Six spin-½ electrons on Haldane's sphere at 2l = 8 with gate-screened repulsion, total spin 0

N = 6 spin-½ electrons share the 9 orbitals of one Landau level on a sphere, a finite shell with l = 4. That is the value 2l = 2 N − 4 of the Haldane–Rezayi ν = 1/2 state. With n_m the number of pairs of angular momentum 2l − m (spin triplets for odd m, singlets otherwise), and Haldane's pseudopotentials V_m as coefficients,
H = 0.8886 n₀ + 0.4111 n₁ + 0.2973 n₂ + 0.2439 n₃ + 0.2131 n₄ + 0.194 n₅ + 0.1818 n₆ + 0.1746 n₇ + 0.1712 n₈.
These are the rounded values for 1/r − 1/√(r² + 100) (in units of e²/εℓ) in the n = 0 Landau level, with r the chord in magnetic lengths ℓ and radius √4. There is no neutralizing background. Bound the lowest energy E with total spin S = 0.

Bounds are rounded outwards (lower ones down, upper ones up), and the certificate's constant down. Gaps come from the printed numbers.

The 9 numbers n_m ≥ 0 sum to 15, of which S(S + 1)/2 + 3N(N − 2)/8 = 9 are triplets. Spread evenly over the pair states they give 5.612, the mean energy of all 2,520 states with S = S_z = 0. The best S = 0 vector in 500 occupation states (40 ms) gives E ≤ 4.119. Gaps to the upper bound are given as shares of the 1.493 gained below that mean.

Minimizing ⟨H⟩ over mean n_m, under conditions that every state obeys, bounds E from below. The rank-k density multipole has the square G_k = 6 + 2 Σ R_k(m) n_m ≥ 0, where the 6j symbol in R_k(m) = 9(−1)^m{4 4 8−m; 4 4 k} makes it a polynomial in x = (8 − m)(9 − m)/40 − 1: R₁ = x, R₂ = (120 x² + 3 x − 40)/77. The spin density gives G′_k = 18 + 2 (Σ_triplet − 3 Σ_singlet) R_k n_m ≥ 0.
With G₁ alone, the minimum 3.818 has n₂ = 45/11, n₃ = 9 and n₄ = 21/11, where R₁ ≈ 0.050, −0.250, −0.500 and G₁ = 0.
With G₁ and G₂ alone, the minimum 4.028 has n₁ ≈ 1.50, n₂ = 6, n₃ = 60/13 and n₇ = 26/9, where R₂ ≈ −0.255, −0.514, −0.432, 0.850 and G₁ = G₂ = 0.
Each row gives the bound, and the multipole that its minimum violates most (relative to its constant term), both from unrounded n_m.
conditions | E ≥ | gap | worst multipole | time
G_k, k ≤ 1 | 3.818 | 20% | G₂ = −6.5 | <1 ms
G_k, k ≤ 2 | 4.028 | 6.1% | G′₅ = −1.9 | <1 ms
all G_k, G′_k | 4.030 | 6.0% | all ≥ 0 | 3 ms
Onsager's choice, subtracting the potential's own multipole expansion, gives 3.520 (gap 40%).

A rounded certificate for the full linear program subtracts
0.118 G₁ + 0.037 G₂ + 0.001 G′₅ + 0.009 (triplets − 9)
from H, leaving the constant −0.86700 and pair energies ≥ 0.32603. So E ≥ 15·0.32603 − 0.86700 ≥ 4.023. The best trial state's excess of 0.096 over that sits, by unrounded values, in G₂ (40%), n₄ (20%), n₅ (20%), G′₅ (8%) and n₆ (6%), with the other 6% in smaller terms. The unrounded certificate, which isn't printed, proves the stronger 4.030.

For cubic O, O†O + OO† has no three-body part, so it constrains the n_m too. Its positivity for O = a†a†a† (T1: 18 blocks up to 3×3, 30 ms) leaves the bound as it is. Adding O = a†a†a (T2: 24 blocks up to 9×9, 70 ms) gives 4.092 (gap 1.8%). In all, 4.092 ≤ E ≤ 4.119, with the lower bound from the run with T2, whose own certificate isn't printed.

The mean n_m at each optimum, and the structure factor from all the unrounded n_m (uncertified):
m | x | spread evenly | linear program | + T1, T2 | best trial
0 | 0.80 | 2.27 | 0 | 0.00 | 0.002
1 | 0.40 | 3.75 | 1.56 | 2.59 | 2.96
2 | 0.05 | 1.73 | 5.78 | 4.64 | 4.30
3 | −0.25 | 2.75 | 4.82 | 3.13 | 2.44
4 | −0.50 | 1.20 | 0 | 1.07 | 1.31
5 | −0.70 | 1.75 | 0 | 1.72 | 2.51
6 | −0.85 | 0.67 | 0 | 0.21 | 0.33
7 | −0.95 | 0.75 | 2.62 | 1.56 | 1.09
8 | −1.00 | 0.13 | 0.22 | 0.09 | 0.07
G_k/6 for k = 1, …, 8, linear program: 0, 0, 0.26, 2.47, 0.95, 0.73, 1.08, 0.34.
+ T1, T2: 0.00, 0.12, 0.56, 1.45, 1.14, 1.02, 0.93, 0.52.
Best trial: 0.00, 0.17, 0.65, 1.06, 1.26, 1.14, 0.81, 0.60.

The same conditions, spin by spin:
S | E ≥ | E ≤
0 | 4.092 | 4.119
1 | 4.097 | 4.162
2 | 4.111 | 4.204
3 | 4.155 | 4.232
The ground state must have S = 0, 1 or 2. A Zeeman term −B S_z forces S = 3 when B > 0.121, and can't when 0 ≤ B < 0.012.